A spin-6 Bose gas with collision energies 6, 4, 6, 5, 0, 1, 5: bounds for all particle numbers

N bosons of spin f = 6 share one spatial mode, so each has 13 states. With n_F the number of pairs of total spin F = 0, 2, 4, 6, 8, 10, 12,
H = 6 n₀ + 4 n₂ + 6 n₄ + 5 n₆ + n₁₀ + 5 n₁₂.
Bound the ground-state energy E_N for every N, and the energy per pair e = lim 2E_N/N².

Bounds are rounded outwards (lower ones down, upper ones up), and the certificate's constant and x_F terms down. Gaps and percentages come from the printed numbers, and pair fractions are rounded to sum to 1.

The energy per pair is linear in the fractions x_F of pairs with each F, and any condensate bounds it from above. In one Zeeman state the x_F are squared Clebsch–Gordan coefficients, and the energies are about 5 for |6⟩, 3.087 for |5⟩, 2.301 for |4⟩, 3.298 for |3⟩, 3.762 for |2⟩, 3.636 for |1⟩ and 3.781 for |0⟩. The lowest has x = (0, 0, 0, 0, 45/133, 110/437, 66/161) and the energy 7040/3059. Among all superpositions of two Zeeman states, the following have the two lowest interior minima. The state √p |6⟩ + √(1 − p) |1⟩ has at most 5 p² + 3.6362 (1 − p)² + (4500/3059) p(1 − p), which is at most 2.462 at p = 0.405. The state √p |5⟩ + √(1 − p) |2⟩ has at most (71/23) p² + 3.7621 (1 − p)² + (9922/3059) p(1 − p), which is at most 2.492 at p = 0.594. A search over all 13 amplitudes finds nothing below the best of these, so e ≤ 2.302, with x ≈ (0, 0, 0, 0, 0.338, 0.252, 0.410).

For k = 1, …, 12, the rank-k multipole's square, N + 2 Σ R_k(F) n_F with the 6j symbol R_k(F) = 13{6 6 F; 6 6 k}, isn't negative. So G_k = Σ R_k(F) x_F ≥ −1/(N − 1), which tends to 0. Minimizing over the x_F under such conditions bounds e from below. Start from e ≥ 0 at x₈ = 1, and each time impose the violated one that gains most. Only the closest runners-up are named, and bounds come from the unrounded minima.
1. G₂ = (770 x₀ + 609 x₂ + 280 x₄ − 105 x₆ − 370 x₈ − 275 x₁₀ + 484 x₁₂)/770 is −37/77 there. Imposing G₂ ≥ 0 gives e ≥ 1.511, at x₂ = 370/979 and x₈ = 609/979. In its place, G₆ (which was −0.33) would give 0.448, G₅ (which was −0.18) would give 0.347 and G₁ (which was −0.14) would give 0.315.
2. G₁ = (−42 x₀ − 39 x₂ − 32 x₄ − 21 x₆ − 6 x₈ + 13 x₁₀ + 36 x₁₂)/42 is −0.440 there. Imposing G₁ ≥ 0 gives e ≥ 1.905, at x₂ = 124/825, x₈ = 136/231 and x₁₂ = 137/525. In its place, G₆ (which was −0.26) would give 1.730, G₃ (which was −0.11) would give 1.696 and G₅ (which was −0.15) would give 1.696.
3. G₆ = (14212 x₀ − 1938 x₂ − 3800 x₄ + 5253 x₆ − 4710 x₈ + 5797 x₁₀ + 484 x₁₂)/14212 is −0.207 there. Imposing G₆ ≥ 0 gives e ≥ 1.949, at x₂ ≈ 0.206, x₈ ≈ 0.318, x₁₀ ≈ 0.314 and x₁₂ ≈ 0.162. In its place, G₅ (which was −0.097) would give 1.936.
4. G₃ = (−308 x₀ − 184 x₂ + 19 x₄ + 140 x₆ + 58 x₈ − 132 x₁₀ + 121 x₁₂)/308 is −0.134 there. Imposing G₃ ≥ 0 gives e ≥ 2.082, at x₀ ≈ 0.126, x₂ ≈ 0.026, x₈ ≈ 0.520, x₁₀ ≈ 0.104 and x₁₂ ≈ 0.224. In its place, G₁₀ (which was −0.031) would give 1.968.
5. G₁₁ = (−208012 x₀ + 100947 x₄ + 42504 x₆ + 5566 x₈ + 208 x₁₀ + x₁₂)/208012 is −0.112 there. Imposing G₁₁ ≥ 0 gives e ≥ 2.119, at x₀ ≈ 0.010, x₂ ≈ 0.091, x₈ ≈ 0.347, x₁₀ ≈ 0.266 and x₁₂ ≈ 0.286. In its place, G₅ (which was −0.17) would give 2.113.
All 12 now hold. As Σ x_F = 1,
6 x₀ + 4 x₂ + 6 x₄ + 5 x₆ + x₁₀ + 5 x₁₂ ≥ 2.1192 + 3.673 G₂ + 1.833 G₆ + 1.297 G₃ + 0.3289 G₁₁ + 2.7956 x₄ + 2.0474 x₆,
so for every N, 2.1192 N(N − 1) − 7.1319 N ≤ 2E_N ≤ (7040/3059) N(N − 1). This certificate is rounded.

Unrounded, the best condensate has, for k ≤ 8, G₁ ≈ 0.38, G₂ ≈ 0.0052, G₃ ≈ 0.12, G₄ ≈ 0.20, G₅ ≈ 0.062, G₆ ≈ 0.0045, G₇ ≈ 0.10, G₈ ≈ 0.16. With its energy rounded up to 2.302, the excess of 0.1828 over 2.1192 comes from the certificate's terms (multiplier times value in the unrounded state), led by 1.297·0.117 for G₃ (83%), 3.673·0.00519 for G₂ (10%) and 1.833·0.00450 for G₆ (5%).

Any q of the bosons have at least the q-particle ground energy, so that energy per pair also bounds e. It can be taken for the plain H, or after subtracting the best multiples of the G_k.
q | levels | e ≥, plain | e ≥, with G_k | gap | time
2 | 7 | 0.000 | 2.119 | 20% | 2 ms
3 | 25 | 0.796 | 2.121 | 20% | 0.1 s
4 | 86 | 1.411 | 2.121 | 20% | 0.3 s
6 | 676 | 1.743 | 2.163 | 16% | 2 s
Gaps are shares of 291/91 − 2.302, the gain over the mean pair energy. So 2.163 ≤ e ≤ 2.302, with the lower bound from the row q = 6, whose own certificate isn't printed. With the energy capped at that upper bound, the linear program proves that the optimal condensate has x₀ ≤ 0.042 and a spin per boson, √(42 G₁), of 0.89 to 4.08.

At finite N, the bounds on E_N are:
N | ≥ (same certificate) | ≥ (linear program at this N) | ≤ (diagonalization) | ≤ (condensate)
4 | −1.6 | 2.7 | 8.5 | 13.9
5 | 3.3 | 7.6 | 16.1 | 23.1
6 | 10.3 | 15.0 | 26.2 | 34.6
8 | 30.8 | 35.6 | 53.4 | 64.5
9 | 44.1 | 48.8 | 70.4 | 82.9